Searching for the best lower bound from a fixed number of operators: 6 electrons in 5 orbitals of triplet formyl chloride with its O–C bond stretched to 1.45 Å

Triplet formyl chloride (CHClO, SMILES O=CCl), with its O–C bond stretched from 1.25 to 1.45 Å. We keep 6 electrons in 5 localized ROHF/def2-SVP orbitals of the triplet, and freeze the other 26. Filled in the mean field: 1 = σ(O–C), 2 = p(O). Half filled: 3 = p′(O), 4 = sp(C). Empty: 5 = σ*(O–C).

Let a_p and b_p remove an up and a down electron from orbital p, and E_pq = a_p†a_q + b_p†b_q. Then H = Σ h_pq E_pq + ½ Σ (pq|rs) (E_pq E_rs − δ_qr E_ps) is defined by these rounded integrals, with h_pq = h_qp and (pq|rs) = (qp|rs) = (rs|pq). Any others are set to zero. That can drop small repulsion integrals. With that and the rounding, this H is only a model of the active space. Energies are in millihartree.
h11 = −4052, h22 = −3514, h33 = −3535, h44 = −2298, h55 = −2788, h12 = 2, h13 = −3, h14 = 140, h15 = −449, h23 = −11, h24 = 213, h25 = 56, h34 = −1, h35 = 16, h45 = 205
(11|11) = 810, (11|22) = 630, (11|33) = 634, (11|44) = 444, (11|55) = 680, (22|22) = 730, (22|33) = 682, (22|44) = 350, (22|55) = 543, (33|33) = 784, (33|44) = 331, (33|55) = 545, (44|44) = 574, (44|55) = 477, (55|55) = 649
(12|12) = 57, (13|13) = 50, (14|14) = 25, (15|15) = 173, (23|23) = 36, (24|24) = 44, (25|25) = 27, (34|34) = 4, (35|35) = 26, (45|45) = 36
(11|12) = −4, (11|14) = −38, (11|15) = 82, (11|23) = 2, (11|24) = −35, (11|25) = −8, (11|34) = −2, (11|35) = −2, (11|45) = −51, (22|12) = −2, (22|14) = −45, (22|15) = 152, (22|23) = 4, (22|24) = −99, (22|25) = −20, (22|34) = −4, (22|35) = −7, (22|45) = −46, (33|12) = −3, (33|13) = 3, (33|14) = −49, (33|15) = 171, (33|23) = 4, (33|24) = −93, (33|25) = −19, (33|34) = −4, (33|35) = −8, (33|45) = −50, (44|12) = 16, (44|13) = −3, (44|14) = 33, (44|15) = −71, (44|24) = 54, (44|25) = 5, (44|34) = −2, (44|35) = 4, (44|45) = 2, (55|12) = −9, (55|13) = −4, (55|14) = −21, (55|15) = 17, (55|24) = −10, (55|25) = −3, (55|34) = −3, (55|45) = −22
(12|14) = 4, (12|24) = −4, (12|25) = 25, (12|45) = −19, (13|14) = 2, (13|15) = 3, (13|24) = −2, (13|34) = −7, (13|35) = 31, (13|45) = −2, (14|15) = −37, (14|24) = 20, (14|25) = −8, (14|35) = 2, (14|45) = −6, (15|23) = 2, (15|24) = −64, (15|25) = −14, (15|35) = −5, (15|45) = −26, (23|34) = −9, (23|35) = −2, (24|25) = 2, (24|35) = 3, (24|45) = 13, (25|45) = 4, (34|35) = −5

E₀ is the lowest energy of this finite-basis H for 6 electrons with total spin 1. ⟨H⟩ is linear in the moments γ_pq = ⟨E_pq⟩ and Γ(pq|rs) = ⟨E_pq E_rs⟩ − δ_qr γ_ps, the spin-free one- and two-electron reduced density matrices (RDMs). As H is real, we can take the state to be real, with γ_pq = γ_qp and Γ(pq|rs) = Γ(rs|pq) = Γ(qp|sr). Minimizing ⟨H⟩ over all values of the moments that meet a chosen set of necessary conditions is a semidefinite program, and gives a lower bound (the variational 2-RDM method, or bootstrap).

Our operators are the excitations E_pq, the triplet excitations M_pq = √6 b_p†a_q, the singlet pairs S_pq = b_q a_p + b_p a_q, the triplet pairs T_pq = √6 a_q a_p, the hole pairs S† and T†, and c_p = √2 a_p and c†. The square roots only clear fractions. Averaging a state over all directions of its spin leaves γ and Γ unchanged, so we always do so, for trial states too. Then γ and Γ determine the averages of our operators' products. Normal ordering gives
⟨E_pq†E_rs⟩ = δ_pr γ_qs + Γ(qp|rs)
⟨M_pq†M_rs⟩ = 3δ_pr γ_qs − Γ(qp|rs) − 2Γ(qs|rp)
⟨S_pq†S_rs⟩ = Γ(pr|qs) + Γ(ps|qr)
For holes, add 2δ_pq w_rs + 2δ_rs w_pq − δ_ps w_rq − δ_rq w_ps to each Γ(pq|rs), where w = δ − γ.

The N-representability conditions that we impose are:
- Sum rules, two for the number of electrons and one for the total spin: Σ γ_pp = 6, Σ_r Γ(pq|rr) = 5γ_pq and Σ Γ(pq|qp) = −10.
- Box bounds: 0 ≤ γ_pp ≤ 2, 0 ≤ Γ(pp|qq) ≤ 4, and any other γ is within ±1 and Γ within ±2.
- ⟨A†A⟩ ≥ 0 for each single operator A above.
- The square O†O has ⟨O†O⟩ ≥ 0 for every real combination O of the operators in a chosen basis, so that their moment matrix ⟨A†B⟩ is positive semidefinite. It has a block for each type of operator, and the constant 1 counts as type E. Complete blocks give the P (S, T), Q (S†, T†) and G (E, M) conditions.

This H is small enough to diagonalize, so we do that first. To make a trial state, we take the main kets of the exact lowest state, and optimize and round their amplitudes. This trial state, which we don't normalize, gives an upper bound. In its kets, pq creates the singlet pair a_p†b_q† + a_q†b_p†, pp creates a_p†b_p†, and a lone p creates a_p†.
ψ = 50|11 22 3 4⟩ − 4|22 55 3 4⟩ + 2|11 44 2 3⟩ + 2|15 44 2 3⟩ + 2|22 35 1 4⟩ − |11 55 3 4⟩ + |15 22 3 4⟩ − |22 44 3 5⟩ + |22 55 1 3⟩
Its energy is U ≈ −12649.752, and its correlation energy, counted from its first ket, is 23. The orbitals hold 1.98, 1.99, 1.00, 1.00 and 0.02 electrons, each rounded separately. By the gap we mean U minus the lower bound, and by a gain or loss a rise or fall of the lower bound. We also solve with complete blocks beforehand, and use that bound and E₀ to judge our progress and decide when to stop.

We start with the operators that come nearest to annihilating ψ, those whose ⟨A†A⟩ in ψ is under 0.1 times its average over all states with this number and spin:
Block E: E12, E13, E14, E15, E21, E23, E24, E25, E34, E35, E43, E45, E55
Block M: M11, M12, M13, M14, M15, M21, M22, M23, M24, M25, M35, M45, M55
Block S: S15, S25, S33, S34, S35, S44, S45, S55
Block S†: all but S35†, S45† and S55†
Block T: T15, T25, T35, T45
Block T†: all but T34†, T35† and T45†
Block c: c5
Block c†: c1†, c2†
The bound is then −15057.

We may add 9 operators, and want the smallest gap. We first choose them greedily. At each step we look for single operators or small groups that would rule out the current minimizer, and shortlist them, mainly by cheap estimates that use ψ. We try each candidate by solving again, and keep the one that raises the bound most per operator. Those that we show or work through are picked afterwards: the winner, and a sample that favours large gains and violations. Choices are made before rounding, and ties or very near ties are broken arbitrarily. Gains, losses and computed bounds follow from the rounded gaps, so a very small gain or loss shows as zero. Moments, matrix entries, weights and other diagnostics are each rounded from unrounded values, so they can disagree in the last digits, or show as zero when small. Numbers are computed in floating point unless they are called proved. Proved bounds are rounded outwards, and the windows between them come from the printed numbers, as do percentages. By the minimizer we mean the optimal moments, taken near their analytic centre if they aren't unique.

The dual solution is a certificate: it writes ⟨H⟩ as the bound plus nonnegative terms, such as weighted squares. A term's slack is its value in ψ, so the slacks add up to the gap and show where the bound, or ψ, falls short. In a tight certificate, an operator's square can therefore have a large weight only if the operator nearly annihilates ψ. A certificate's split into squares isn't unique, so squares that we quote in different places can come from different splits.

Step 1. The gap is 2407. We try 52 candidates, and show 14.
Terms with most slack, taking at most one from each block: 254(2 + Γ(15|33)) has 509; 230(2 − Γ(15|44)) has 459; 173(2 + Γ(15|15)) has 319.
(a) The minimizer has Γ(15|44) = 2 (0.01 in ψ; coefficient −142 in ⟨H⟩, counting every term with this moment), Γ(14|45) = 2 (−0.02 in ψ; coefficient −12 in ⟨H⟩), γ11 = 1.91, γ15 = −0.27, γ55 = 0.30, Γ(11|44) = 1.70, Γ(14|41) = −0.82, Γ(44|55) = 0.14 and Γ(45|54) = −0.08. For O = M45 + 0.8 M41,
⟨O†O⟩ = [3γ55 − 2Γ(44|55) − Γ(45|54)] + 0.64[3γ11 − 2Γ(11|44) − Γ(14|41)] + 1.6[3γ15 − Γ(14|45) − 2Γ(15|44)] = 0.70 + 2.02 − 10.90 = −8.18, against 2.0 in ψ.
Adding M41 would constrain Γ(15|44), Γ(15|24), Γ(14|15), Γ(14|25) and 3 more, whose box-bound terms have slack 459 + 246 + 147 + 33 + 40 = 925. It gains 306.
(b) The minimizer has Γ(15|35) = 2 (0.00 in ψ; coefficient −10 in ⟨H⟩), Γ(15|15) = −2 (−0.16 in ψ; coefficient 173 in ⟨H⟩), Γ(15|51) = −0.25, Γ(15|53) = 0.01 and Γ(35|53) = −0.28. For O = E51 + 0.9 E15 − 0.9 E35,
⟨O†O⟩ = [γ11 + Γ(15|51)] + 0.81[γ55 + Γ(15|51)] + 0.81[γ55 + Γ(35|53)] + 1.8Γ(15|15) − 1.8Γ(15|35) − 1.62Γ(15|53) = 1.66 + 0.04 + 0.02 − 3.60 − 3.60 − 0.02 = −5.50, against 1.7 in ψ.
Adding E51 would constrain Γ(15|15), Γ(15|24), Γ(14|15), Γ(15|45) and 4 more, whose box-bound terms have slack 319 + 246 + 147 + 103 + 96 = 911. It gains 809.
(c) The minimizer has Γ(15|25) = 2 (0.00 in ψ; coefficient −28 in ⟨H⟩) and Γ(15|24) = 2 (0.08 in ψ; coefficient −128 in ⟨H⟩). For A = M52, B = M14 and C = M15,
⟨A†A⟩ = 3γ22 − 2Γ(22|55) − Γ(25|52) = 2.55
⟨A†B⟩ = −Γ(14|25) − 2Γ(15|24) = −6, ⟨B†B⟩ = 3γ44 − 2Γ(11|44) − Γ(14|41) = 0.16
⟨A†C⟩ = −3Γ(15|25) = −6, ⟨B†C⟩ = 3γ45 − 2Γ(11|45) − Γ(14|51) = 0.03, ⟨C†C⟩ = 3γ55 − 2Γ(11|55) − Γ(15|51) = 0.23
So O = A + 0.8B + 0.8C has ⟨O†O⟩ = −16, against 5.8 in ψ.
Adding M52 would constrain Γ(15|24), Γ(15|25), Γ(25|25), Γ(14|25) and 3 more, whose box-bound terms have slack 246 + 56 + 53 + 33 + 32 = 420. It gains 326.
Gains from other candidates: E33 → 363; E42, E44 and E51 → 1494; E44, E51 and E52 → 1512; M33 → 202; M34 → 18; M51 → 663; S14 → 159; S14, S22 and S24 → 348; S45† → 394; S55† → 576; c4 → 1.
We keep E51, which moves an electron from σ(O–C) to σ*(O–C). The new certificate has E51 in the square of E15 − 0.74 E24 + 0.72 E51 − 0.43 E14 + …, with weight 121, and its cross terms with E51 supply all of the coefficient 173 of Γ(15|15) in ⟨H⟩.

Step 2. The gap is 1598. We try 51 candidates, and show 13.
Terms with most slack: 266(2 + Γ(15|33)) has 534; 218(2 − Γ(15|44)) has 434; 62(2 + Γ(13|35)) has 120.
(a) The minimizer has Γ(15|44) = 2 (0.01 in ψ; coefficient −142 in ⟨H⟩), Γ(14|45) = 2 (−0.02 in ψ; coefficient −12 in ⟨H⟩), γ11 = 1.89, γ15 = −0.28, γ55 = 0.43, Γ(11|44) = 1.73, Γ(14|41) = −0.89, Γ(44|55) = 0.19 and Γ(45|54) = −0.11. For O = M45 + 0.9 M41,
⟨O†O⟩ = [3γ55 − 2Γ(44|55) − Γ(45|54)] + 0.81[3γ11 − 2Γ(11|44) − Γ(14|41)] + 1.8[3γ15 − Γ(14|45) − 2Γ(15|44)] = 1.02 + 2.51 − 12.31 = −8.78, against 2.5 in ψ.
Adding M41 would constrain Γ(15|44), Γ(14|25), Γ(14|45), Γ(14|23) and Γ(14|35), whose box-bound terms have slack 434 + 33 + 24 + 8 + 8 = 507. It gains 130.
(b) The minimizer has Γ(25|44) = −2 (0.00 in ψ; coefficient 10 in ⟨H⟩), γ44 = 0.93, Γ(15|51) = −0.33, Γ(15|52) = −0.01, Γ(25|52) = −0.29 and Γ(44|44) = 0.07. For O = E44 − 0.8 E15 + 0.8 E25,
⟨O†O⟩ = [γ44 + Γ(44|44)] + 0.64[γ55 + Γ(15|51)] + 0.64[γ55 + Γ(25|52)] − 1.6Γ(15|44) + 1.6Γ(25|44) − 1.28Γ(15|52) = 1.00 + 0.06 + 0.09 − 3.20 − 3.20 + 0.01 = −5.24, against 1.0 in ψ.
Adding E44 would constrain Γ(15|44) and Γ(25|44), whose box-bound terms have slack 434 + 70 = 504. It gains 534.
(c) The minimizer has Γ(11|55) = 0.65. For O = M15 + 0.8 M44,
⟨O†O⟩ = [3γ55 − 2Γ(11|55) − Γ(15|51)] + 0.64[3γ44 − 3Γ(44|44)] − 1.6[2Γ(14|45) + Γ(15|44)] = 0.32 + 1.65 − 9.60 = −7.63, against 2.0 in ψ.
Adding M44 would constrain Γ(15|44), Γ(25|44), Γ(24|45) and Γ(14|45), whose box-bound terms have slack 434 + 70 + 52 + 24 = 580. It gains 115.
Gains from other candidates: E33 → 444; E42 and E44 → 685; M42 → 167; M54 → 324; S13 → 218; S22 and S24 → 192; S35† → 264; T12 → 24; T12, T23 and T24 → 38; T45† → 44.
We keep E44, which counts the electrons in sp(C).

Step 3. The gap is 1064. We try 49 candidates, and show 9.
Slack in each block or other part of the certificate, leaving out any that rounds to zero: box bounds 858, single operators 18, E 175, S 4, S† 5, T 2, T† 2.
Terms with most slack: 183(2 + Γ(15|33)) has 366; the square of E15 + 0.72 E51 − 0.59 E24 − 0.36 E44 + … with weight 138 has 122; 60(2 + Γ(15|22)) has 121.
(a) The minimizer has γ15 = −0.81 (0.00 in ψ; coefficient −898 in ⟨H⟩), Γ(14|45) = 2 (−0.02 in ψ; coefficient −12 in ⟨H⟩), Γ(15|44) = 0.58 (0.01 in ψ; coefficient −142 in ⟨H⟩), γ11 = 1.81, γ55 = 0.55, Γ(11|44) = 1.86, Γ(14|41) = −0.88, Γ(44|55) = 0.16 and Γ(45|54) = −0.06. For O = M45 + 0.9 M41,
⟨O†O⟩ = [3γ55 − 2Γ(44|55) − Γ(45|54)] + 0.81[3γ11 − 2Γ(11|44) − Γ(14|41)] + 1.8[3γ15 − Γ(14|45) − 2Γ(15|44)] = 1.39 + 2.10 − 10.06 = −6.57, against 2.5 in ψ.
Adding M41 would constrain Γ(14|25), Γ(14|45), Γ(13|24) and Γ(14|35), whose box-bound terms have slack 33 + 24 + 8 + 8 = 73. It gains 128.
(b) The minimizer has Γ(24|25) = −2 (0.00 in ψ; coefficient 4 in ⟨H⟩) and Γ(25|45) = −2 (0.00 in ψ; coefficient 8 in ⟨H⟩). For A = M52, B = M24 and C = M45,
⟨A†A⟩ = 3γ22 − 2Γ(22|55) − Γ(25|52) = 1.87
⟨A†B⟩ = −3Γ(24|25) = 6, ⟨B†B⟩ = 3γ44 − 2Γ(22|44) − Γ(24|42) = 1.18
⟨A†C⟩ = −3Γ(25|45) = 6, ⟨B†C⟩ = −3Γ(24|54) = −0.30, ⟨C†C⟩ = 3γ55 − 2Γ(44|55) − Γ(45|54) = 1.38
So O = A − 0.8B − 0.7C has ⟨O†O⟩ = −15, against 5.9 in ψ.
Adding M52 would constrain Γ(15|22), Γ(25|25), Γ(14|25), Γ(25|45) and Γ(24|25), whose box-bound terms have slack 121 + 53 + 33 + 16 + 8 = 231. It gains 262.
(c) The minimizer has γ24 = 1 (0.04 in ψ; coefficient 426 in ⟨H⟩), Γ(15|24) = 0.96 (0.08 in ψ; coefficient −128 in ⟨H⟩), γ44 = 1.08, Γ(15|51) = −0.29 and Γ(24|42) = −0.34. For O = E24 − 0.7 E51 − 0.9,
⟨O†O⟩ = [γ44 + Γ(24|42)] + 0.49[γ11 + Γ(15|51)] + 0.81 − 1.4Γ(15|24) − 1.8γ24 + 1.26γ15 = 0.74 + 0.74 + 0.81 − 1.34 − 1.80 − 1.02 = −1.87, against 1.6 in ψ.
Adding the constant would constrain γ24, whose box-bound term has slack 4. It gains 639.
Gains from other candidates: E11 → 577; M42 → 113; M43 → 25; S13 → 223; T12 → 68; T13 → 7.
We keep the constant.

Step 4. The gap is 425. We try 41 candidates, and show 8.
Slack by part: box bounds 350, E 66, M 1, S 2, S† 5, T† 1.
Terms with most slack: 62(2 + Γ(13|35)) has 120; the square of E44 − 0.97 E15 + 0.85 E24 − 1.04 + … with weight 141 has 55; 27(2 + Γ(25|25)) has 53.
(a) The minimizer has Γ(14|25) = 2 (−0.04 in ψ; coefficient −16 in ⟨H⟩), Γ(15|24) = 0.69 (0.08 in ψ; coefficient −128 in ⟨H⟩), γ11 = 1.94, γ55 = 0.12, Γ(11|44) = 1.98, Γ(14|41) = −0.98, Γ(22|55) = 0.16 and Γ(25|52) = −0.07. For O = M25 + 0.7 M41,
⟨O†O⟩ = [3γ55 − 2Γ(22|55) − Γ(25|52)] + 0.49[3γ11 − 2Γ(11|44) − Γ(14|41)] − 1.4[Γ(14|25) + 2Γ(15|24)] = 0.11 + 1.39 − 4.73 = −3.23, against 1.3 in ψ.
Adding M41 would constrain Γ(14|25), Γ(14|45), Γ(13|24) and Γ(14|35), whose box-bound terms have slack 33 + 24 + 8 + 8 = 73. It gains 78.
(b) The minimizer has Γ(14|35) = −2 (0.00 in ψ; coefficient 4 in ⟨H⟩), Γ(13|35) = −2 (−0.07 in ψ; coefficient 62 in ⟨H⟩), γ33 = 1.45, γ34 = 0.04, γ44 = 1.03, Γ(13|31) = −1.45, Γ(13|41) = −0.04 and Γ(35|53) = −0.11. For O = E53 + 0.9 E13 + 0.9 E14,
⟨O†O⟩ = [γ33 + Γ(35|53)] + 0.81[γ33 + Γ(13|31)] + 0.81[γ44 + Γ(14|41)] + 1.8Γ(13|35) + 1.8Γ(14|35) + 1.62[γ34 + Γ(13|41)] = 1.34 + 0.00 + 0.04 − 3.60 − 3.60 + 0.00 = −5.82, against 0.89 in ψ.
Adding E53 would constrain Γ(13|35), Γ(24|35), Γ(14|35) and Γ(23|35), whose box-bound terms have slack 120 + 12 + 8 + 8 = 148. It gains 142.
(c) The minimizer has Γ(25|45) = −2 (0.00 in ψ; coefficient 8 in ⟨H⟩), Γ(22|44) = 1.49, Γ(24|42) = −0.76 and Γ(55|55) = 0.05. For O = S55 + 0.9 S24,
⟨O†O⟩ = 2Γ(55|55) + 0.81[Γ(22|44) + Γ(24|42)] + 3.6Γ(25|45) = 0.10 + 0.59 − 7.20 = −6.51, against 0.84 in ψ.
Adding S24 would constrain Γ(24|45) and Γ(25|45), whose box-bound terms have slack 52 + 16 = 68. It gains 67.
Gains from other candidates: M44 → 71; M52 → 115; S45† → 139; S55† → 81; T45† → 63.
We keep E53, which moves an electron from p′(O) to σ*(O–C).

Step 5. The gap is 283.3. We try 39 candidates, and show 12.
Terms with most slack: the square of E44 − E15 + 0.84 E24 − 1.05 + … with weight 138 has 57; 27(2 + Γ(25|25)) has 53.
(a) The minimizer has Γ(25|45) = −2 (0.00 in ψ; coefficient 8 in ⟨H⟩) and Γ(25|25) = −2 (−0.04 in ψ; coefficient 27 in ⟨H⟩). For A = M52, B = M25 and C = M45,
⟨A†A⟩ = 3γ22 − 2Γ(22|55) − Γ(25|52) = 3.74
⟨A†B⟩ = −3Γ(25|25) = 6, ⟨B†B⟩ = 3γ55 − 2Γ(22|55) − Γ(25|52) = 0.15
⟨A†C⟩ = −3Γ(25|45) = 6, ⟨B†C⟩ = −2Γ(24|55) − Γ(25|54) = 0.05, ⟨C†C⟩ = 3γ55 − 2Γ(44|55) − Γ(45|54) = 0.26
So O = A − 0.9B − 0.9C has ⟨O†O⟩ = −17, against 5.7 in ψ.
Adding M52 would constrain Γ(25|25), Γ(14|25), Γ(25|45) and Γ(24|25), whose box-bound terms have slack 53 + 33 + 16 + 8 = 110. It gains 113.0.
(b) The minimizer has Γ(24|25) = −2 (0.00 in ψ; coefficient 4 in ⟨H⟩), Γ(22|22) = 0.64 (1.99 in ψ), γ22 = 1.32, γ44 = 1.04, γ55 = 0.12, Γ(44|55) = 0.10 and Γ(45|54) = −0.09. For O = S22† + 0.9 S45†,
⟨O†O⟩ = [4 − 4γ22 + 2Γ(22|22)] + 0.81[2 − γ44 − γ55 + Γ(44|55) + Γ(45|54)] + 3.6Γ(24|25) = 0.00 + 0.69 − 7.20 = −6.51, against 0.80 in ψ.
Adding S45† would constrain Γ(24|45), Γ(14|25), Γ(14|45) and Γ(24|25), whose box-bound terms have slack 52 + 33 + 24 + 8 = 117. It gains 118.8.
Gains from other candidates: E42 → 98.5; E42, E52 and E54 → 229.8; E54 → 96.9; M34 → 7.9; M42 → 85.7; M44 → 71.4; S22 → 60.1; S24 → 66.1; T35† → 7.2; T45† → 40.1.
We keep S45†, which puts a singlet pair into sp(C) and σ*(O–C).

Step 6. The gap is 164.5. We try 37 candidates, and show 11.
(a) The minimizer has Γ(25|25) = −2 (−0.04 in ψ; coefficient 27 in ⟨H⟩), Γ(22|22) = 0.54 (1.99 in ψ), γ22 = 1.27, γ55 = 0.13 and Γ(55|55) = 0.01. For O = S22† + 0.7 S55†,
⟨O†O⟩ = [4 − 4γ22 + 2Γ(22|22)] + 0.49[4 − 4γ55 + 2Γ(55|55)] + 2.8Γ(25|25) = 0.00 + 1.72 − 5.60 = −3.88, against 1.8 in ψ.
Adding S55† would constrain Γ(25|25) and Γ(25|45), whose box-bound terms have slack 53 + 16 = 69. It gains 81.5.
(b) The minimizer has Γ(13|45) = 2 (0.00 in ψ; coefficient −4 in ⟨H⟩), γ11 = 1.94, Γ(13|31) = −1.57 and Γ(45|54) = −0.10. For O = E45 − 0.9 E31,
⟨O†O⟩ = [γ55 + Γ(45|54)] + 0.81[γ11 + Γ(13|31)] − 1.8Γ(13|45) = 0.03 + 0.30 − 3.60 = −3.27, against 0.81 in ψ.
Adding E31 would constrain Γ(13|24) and Γ(13|45), whose box-bound terms have slack 8 + 8 = 16. It gains 25.4.
(c) The minimizer has Γ(25|45) = −2 (0.00 in ψ; coefficient 8 in ⟨H⟩), γ44 = 1.03, Γ(22|55) = 0.14, Γ(25|52) = −0.06 and Γ(44|55) = 0.11. For O = M25 − 0.8 M54,
⟨O†O⟩ = [3γ55 − 2Γ(22|55) − Γ(25|52)] + 0.64[3γ44 − 2Γ(44|55) − Γ(45|54)] + 4.8Γ(25|45) = 0.17 + 1.90 − 9.60 = −7.53, against 1.9 in ψ.
Adding M54 would constrain Γ(25|45) and Γ(13|45), whose box-bound terms have slack 16 + 8 = 24. It gains 22.9.
Gains from other candidates: E33 → 11.0; E52 → 77.4; M32 → 7.2; M41 → 6.3; M42 → 8.4; M52 → 68.5; S22 → 53.0; T12, T13 and T34 → 8.3.
We keep S55†, which puts a singlet pair into σ*(O–C).

In tables, O combines the new operators, and perhaps some already in the basis, so that its square has a negative average at the minimizer.

Steps 7 to 9, showing only what we keep:
step | gap | add | O | ⟨O†O⟩ | in ψ | gain
7 | 83.0 | E42 | E13 − 0.8 E42 | −2.7 | 0.65 | 43.9
8 | 39.1 | S35† | S14† − 0.8 S35† | −2.6 | 0.64 | 15.2
9 | 23.91 | E11 | E55 + 0.9 E24 + 0.63 E11 − 1.4 | −0.039 | 0.018 | 4.94

With 9 operators added, the bound is −12668.72 and the gap is 18.97.

Later choices can make earlier ones redundant, so we next try swaps. We take out each of the added operators in turn, try up to 20 likely others in its place, and list the best of them. For up to seven rounds we make the best swap, unless it gains very little. After the first round, a table may show only the best swap and a random sample of the others.

Swap 1. The gap is 18.97.
Terms with most slack: the square of S13† + 0.23 S35† − 0.08 S14† − 0.07 S23† + … with weight 127 has 4.2; the square of E15 − 0.62 E44 − 0.4 E55 + 1.28 + … with weight 293 has 3.8; the square of M11 − 0.38 M14 + 0.36 M55 + 0.17 M24 + … with weight 61 has 1.1.
take out | gap without it | put in | gap then
1 | 34.0 | E33 | 25.66
E11 | 23.91 | E31 | 21.17
E42 | 61.7 | E41 | 33.8
E44 | 667 | T45† | 299.2
E51 | 46.5 | E31 | 36.2
E53 | 19.32 | E31 | 16.10
S35† | 31.9 | E31 | 20.05
S45† | 83.4 | E41 | 22.17
S55† | 102.0 | E52 | 34.2
Without E53, the minimizer has Γ(13|35) = −0.21 (−0.07 in ψ; coefficient 62 in ⟨H⟩), Γ(35|53) = −0.041 (−0.008 in ψ; coefficient 26 in ⟨H⟩), γ11 = 1.97, γ15 = −0.02, γ55 = 0.042 and Γ(13|31) = −0.96. For O = E35 + 0.2 E31,
⟨O†O⟩ = [γ55 + Γ(35|53)] + 0.04[γ11 + Γ(13|31)] + 0.4[γ15 + Γ(13|35)] = 0.001 + 0.040 − 0.092 = −0.051, against 0.027 in ψ.
We swap E53 for E31.

Swap 2. The gap is 16.10.
The off-diagonal moments that lower the minimizer's energy most, relative to ψ, are Γ(22|24) = 0.09 (0.04 in ψ; coefficient −198 in ⟨H⟩), Γ(24|33) = 0.08 (0.04 in ψ; coefficient −186 in ⟨H⟩), Γ(15|24) = 0.14 (0.08 in ψ; coefficient −128 in ⟨H⟩) and Γ(11|24) = 0.18 (0.08 in ψ; coefficient −70 in ⟨H⟩).
take out | gap without it | put in | gap then
1 | 32.5 | E33 | 22.06
E11 | 21.44 | E33 | 18.18
E31 | 19.32 | E52 | 17.89
E42 | 52.4 | T45† | 30.4
E44 | 755 | T45† | 258.9
E51 | 36.5 | E41 | 32.5
S35† | 30.7 | E53 | 20.05
S45† | 88.7 | E41 | 19.51
S55† | 98.9 | E52 | 31.2
These swaps would gain very little, if anything, so we stop.

A greedy search favours the blocks that it has already opened. So for each block that lacks more than 5 operators at the start, we also try filling it first, and using the others only once it stops gaining. In both stages we undo any last steps that gain little per operator. These are the operators picked, with the gap after each:
Block E first: E51 → 1598; E44 → 1064; the constant → 425; E53 → 283.3; E52 → 178.0; E42 → 86.8; E54 → 53.5; E11 → 45.2; E41 → 38.8.
Block M first: M51 → 1744; M54 → 1402; M31 → 1102; M52 → 880; M44 → 748; M41 → 694; M53 → 632; M42 → 623; M33 → 612.
Block S first: S11 → 2026; S13 → 1783; S14 → 1620; S12 → 1494; S24 → 1368; S22 → 1298; S23 → 1271; T45† → 365; E44 → 300.
Block T first: we find no operator or small group in it that is worth adding.
We also try a beam search, with a tighter shortlist. It extends each basis by only its most promising candidates, and keeps the best four such bases of each size, counting those with equal gaps as one. It picks these, with the gap after each: E51 → 1598; E44 → 1064; the constant → 425; S35† → 285.0; S45† → 144.8; S55† → 64.0; E42 → 24.20; E11 → 19.32; E31 → 16.10.

We can also work downwards, by completing blocks and then repeatedly dropping the new operators that the certificate needs least, until few enough are left:
blocks completed | new operators | gap with them all | left after pruning | gap
all | 51 | 7.86 | 1, E11, E31, E42, E44, E51, S35†, S45†, S55† | 16.10
We also try completing block E or block M, but even that doesn't beat the greedy choice, so we don't prune them.

The best choice that we kept is the constant, E11, E31, E42, E44, E51, S35†, S45† and S55†, with a gap of 16.10 against the greedy 18.97. It has 8 operators in common with the greedy choice.

Completing every block, which gives all of P, Q and G, would leave a gap of 7.86. Adding the T1 and T2 conditions as well, ⟨O†O + OO†⟩ ≥ 0 for every cubic O, would leave 1.618.

The sum-of-squares certificate for the conditions that we chose, rounded to rational numbers and verified in exact arithmetic, proves E₀ ≥ −12665.86. These are some of its main squares:
weight | operator | slack
389 | E15 − 0.48 E44 − 0.32 E55 + 0.98 + … | 2.6
171 | S11† − 0.22 S14† + 0.12 S55† − 0.1 S25† + … | 1.0
128 | E44 + 0.6 E24 + 0.34 E14 − 1.37 + … | 1.2
120 | S13† + 0.15 S35† − 0.05 S34† + … | 1.9
95 | E35 + 0.15 E11 + 0.13 E31 − 0.3 + … | 1.3
65 | E55 + 0.83 E11 + 0.42 E24 − 1.71 + … | 0.4
Since E15 puts an electron into the nearly full σ(O–C), it nearly annihilates ψ, and its square averages to only 0.020 there.
To see why S11† and S55† go together, note that S11†|22 55 3 4⟩ = S55†|11 22 3 4⟩. These kets have amplitudes −4 and 50 in ψ, so they cancel in S11† + 0.08 S55†. Its square averages to 0.0016 in ψ, against 0.027 for S11† alone.
Since E24 puts an electron into the nearly full p(O), it nearly annihilates ψ, and its square averages to only 0.0051 there.

With the trial state, we have proved −12665.86 ≤ E₀ ≤ −12649.75, a window of 16.11, or 70% of ψ's correlation energy. Our earlier diagonalization gave E₀ ≈ −12650.87, so the lower bound is off by 14.99 and the upper by 1.12.